A one-dimensional cluster A₂B₂C with contact forces

The real line holds two bosons A of mass 1, two bosons B of mass 1 and a fixed centre C. H = Σpᵢ²/2mᵢ + Σgᵢⱼδ(xᵢ − xⱼ) over ten pairs (ħ = 1), where g(AA) = −2, g(AB) = −4, g(AC) = −1, g(BB) = 1 and g(BC) = 0. Is A₂B₂C stable, and where is the bottom E of its spectrum?

Decimal bounds, including those on the margin of stability, are rounded outwards (lower ones down, upper ones up). Percentages come from the printed bounds.

A pair of reduced mass μ has the cusp exp(−κ|x|), with κ = −μg: κ(AA) = 2 × 1/2 = 1, κ(AB) = 4 × 1/2 = 2, κ(AC) = 1 × 1 = 1, κ(BB) = −1 × 1/2 = −1/2 and κ(BC) = 0 × 1 = 0. So A₂ is bound at −½ × 1 × 2 = −1, AB is bound at −½ × 2 × 4 = −4 and AC is bound at −½ × 1 × 1 = −1/2.

Share each particle's kinetic energy equally among its attractive pairs (four for A, two for B), which then have reduced masses μ(AA) = 2, μ(AB) = 4/3 and μ(AC) = 4. Dropping the BB repulsion leaves E ≥ −Σμg²/2 = −152/3 ≥ −50.6667.

Barta: E is at least the least Hψ/ψ of any positive ψ. The product ψ of the ten cusps cancels every δ, and decays in each gap at the rate a = Σκ of the pairs spanning it. With vᵢ = −∂ᵢ ln ψ/mᵢ, the 16 orderings up to reflection have
ordering | a | v | Hψ/ψ = −Σ½mv² | probability, rounded to sum to 1
AABBC | 6, 10, 11/2, 2 | −6, −4, 9/2, 7/2, 0 | −169/4 | 0.0485
AABCB | 6, 10, 11/2, 7/2 | −6, −4, 9/2, 0, 7/2 | −169/4 | 0.0277
AACBB | 6, 10, 8, 7/2 | −6, −4, 0, 9/2, 7/2 | −169/4 | 0.0191
ABABC | 6, 11/2, 11/2, 2 | −6, 1/2, 0, 7/2, 0 | −97/4 | 0.0883
ABACB | 6, 11/2, 11/2, 7/2 | −6, 1/2, 0, 0, 7/2 | −97/4 | 0.0504
ABBAC | 6, 11/2, 6, 2 | −6, 1/2, −1/2, 4, 0 | −105/4 | 0.0809
ABBCA | 6, 11/2, 6, 6 | −6, 1/2, −1/2, 0, 6 | −145/4 | 0.0270
ABCAB | 6, 11/2, 11/2, 7/2 | −6, 1/2, 0, 2, 7/2 | −105/4 | 0.0504
ABCBA | 6, 11/2, 11/2, 6 | −6, 1/2, 0, −1/2, 6 | −145/4 | 0.0147
ACABB | 6, 6, 8, 7/2 | −6, 0, −2, 9/2, 7/2 | −145/4 | 0.0318
ACBAB | 6, 6, 11/2, 7/2 | −6, 0, 1/2, 2, 7/2 | −105/4 | 0.0462
BAABC | 7/2, 11/2, 11/2, 2 | −7/2, −2, 0, 7/2, 0 | −57/4 | 0.1513
BAACB | 7/2, 11/2, 11/2, 7/2 | −7/2, −2, 0, 0, 7/2 | −57/4 | 0.0865
BABAC | 7/2, 11/2, 6, 2 | −7/2, −2, −1/2, 4, 0 | −65/4 | 0.1387
BACAB | 7/2, 11/2, 11/2, 7/2 | −7/2, −2, 0, 2, 7/2 | −65/4 | 0.0432
BBAAC | 7/2, 8, 6, 2 | −7/2, −9/2, 2, 4, 0 | −105/4 | 0.0953
The least value, in AABBC, AABCB and AACBB, proves E ≥ −169/4 = −42.2500. The probabilities go as 1/Πa, halved for ABCBA and BACAB with no separate mirror image, and averaging with their unrounded values gives E ≤ −23.5608.

The v need not be a gradient. Squaring ∂ᵢ + mᵢvᵢ proves E ≥ −max Σ½mv² whenever the separation speeds of two neighbours, before and after their exchange, add up to at least −2g: 4 for AA, 8 for AB, 2 for AC, −2 for BB and 0 for BC. The centre C keeps v = 0. The optimum rounds to this, with v reversed and negated in mirror images.
ordering | v | Σ½mv²
AABBC | −5.13, −3.13, 3.25, 2.25, 0 | 25.8694
AABCB | −5.06, −3.06, 3.4, 0, 2.25 | 25.79485
AACBB | −5.03, −3.03, 0, 3.4, 2.4 | 25.9009
ABABC | −6.14, −1.5, 0.12, 3.43, 0 | 25.86445
ABACB | −6.13, −1.57, −0.03, 0, 3.43 | 25.9038
ABBAC | −6.29, −0.87, −1.87, 2.82, 0 | 25.88515
ABBCA | −5.29, 0.48, −0.52, 0, 4.82 | 25.85865
ABCAB | −5.32, −0.34, 0, 1.97, 4.4 | 25.82945
ABCBA | −5.05, 0.52, 0, −0.52, 5.05 | 25.7729
ACABB | −4.64, 0, −1.03, 4.28, 3.28 | 25.83365
ACBAB | −5, 0, −0.34, 2.35, 4.58 | 25.80725
BAABC | −5.66, −2.3, −0.3, 3.78, 0 | 25.852
BAACB | −5.68, −2.24, −0.24, 0, 3.78 | 25.813
BABAC | −5.68, −3.1, −0.92, 3, 0 | 25.8594
BACAB | −4.78, −1.76, 0, 1.76, 4.78 | 25.946
BBAAC | −4.18, −5.18, 0.64, 2.64, 0 | 25.842
In ABCAB, for instance, AB has 4.98 + 3.02 = 8 with BACAB, BC has 0.34 − 0.34 = 0 with ACBAB, CA has 1.97 + 0.03 = 2 with ABACB and AB has 2.43 + 5.57 = 8 with ABCBA. Hence E ≥ −25.946.

For an upper bound, let the rate in a gap depend freely on the two groups that it separates: a = 5.6 for A–AB₂C, 4.3 for B–A₂BC, 3.8 for C–A₂B₂, 9.3 for A₂–B₂C, 6.4 for AB–ABC, 7.1 for AC–AB₂, 8.4 for B₂–A₂C and 6.7 for BC–A₂B.
ordering | probability, rounded to sum to 1 | v | Σ½mv² | contacts Σga
AABBC | 0.0520 | −5.6, −3.7, 2.6, 2.9, 0 | 30.11 | −11.2 − 37.2 + 6.7 = −41.7
AABCB | 0.0460 | −5.6, −3.7, 2.6, 0, 4.3 | 35.15 | −11.2 − 37.2 = −48.4
AACBB | 0.0367 | −5.6, −3.7, 0, 4.1, 4.3 | 40.18 | −11.2 − 9.3 + 4.3 = −16.2
ABABC | 0.0756 | −5.6, −0.8, −0.3, 2.9, 0 | 20.25 | −22.4 − 25.6 − 26.8 = −74.8
ABACB | 0.0668 | −5.6, −0.8, −0.3, 0, 4.3 | 25.29 | −22.4 − 25.6 − 6.7 = −54.7
ABBAC | 0.0714 | −5.6, −0.8, −0.7, 3.3, 0 | 21.69 | −22.4 + 6.4 − 28.4 − 3.8 = −48.2
ABBCA | 0.0484 | −5.6, −0.8, −0.7, 0, 5.6 | 31.93 | −22.4 + 6.4 − 5.6 = −21.6
ABCAB | 0.0700 | −5.6, −0.8, 0, 2.1, 4.3 | 27.45 | −22.4 − 6.4 − 17.2 = −46
ABCBA | 0.0269 | −5.6, −0.8, 0, 0.8, 5.6 | 32.00 | −22.4 − 22.4 = −44.8
ACABB | 0.0481 | −5.6, 0, −1.3, 4.1, 4.3 | 34.18 | −5.6 − 7.1 − 33.6 + 4.3 = −42
ACBAB | 0.0631 | −5.6, 0, 0.7, 2.1, 4.3 | 27.38 | −5.6 − 25.6 − 17.2 = −48.4
BAABC | 0.0985 | −4.3, −2.1, −0.3, 2.9, 0 | 15.70 | −17.2 − 12.8 − 26.8 = −56.8
BAACB | 0.0871 | −4.3, −2.1, −0.3, 0, 4.3 | 20.74 | −17.2 − 12.8 − 6.7 = −36.7
BABAC | 0.0930 | −4.3, −2.1, −0.7, 3.3, 0 | 17.14 | −17.2 − 25.6 − 28.4 − 3.8 = −75
BACAB | 0.0456 | −4.3, −2.1, 0, 2.1, 4.3 | 22.90 | −17.2 − 6.4 − 6.4 − 17.2 = −47.2
BBAAC | 0.0708 | −4.3, −4.1, 1.3, 3.3, 0 | 23.94 | 4.3 − 33.6 − 14.2 − 3.8 = −47.3
The unrounded entries give E ≤ −24.7415, and sums of 3, 8 and 24 such functions, with identical particles told apart and then symmetrized, give −24.8960, −25.0891 and −25.1962 (3.7 s).

Against E ≤ −25.1962, relative gaps are 101% for shared kinetic energy, 68% for Barta and 2.6% for the unrounded v, whose bound is −25.8503 (50 ms). Dropping the BB repulsion lowers that to −27.545. Uncertified, the optimum's multipliers (and the trial state) give probability 0.078 (0.087) to BAACB, 0.088 (0.080) to ABCAB and 0.066 (0.080) to BAABC, the trial state's three likeliest orderings, while ⟨δ⟩ is 2.52 (2.47) for AA, 2.68 (2.64) for AB, 2.65 (2.39) for AC, 1.54 (1.70) for BB and 1.86 (1.96) for BC.

The same bound on the fragments gives thresholds of at least −22.3656 for C + A₂B₂, at least −14.2628 for B + A₂BC, at least −11.4912 for BC + A₂B, at least −8.8629 for AB + ABC, at least −8.8294 for A + AB₂C, at least −8.1951 for AC + AB₂, at least −2.7778 for B₂ + A₂C and −1 for A₂ + B₂C. So A₂B₂C is stable, by at least 2.8306, or about 11% of |E|.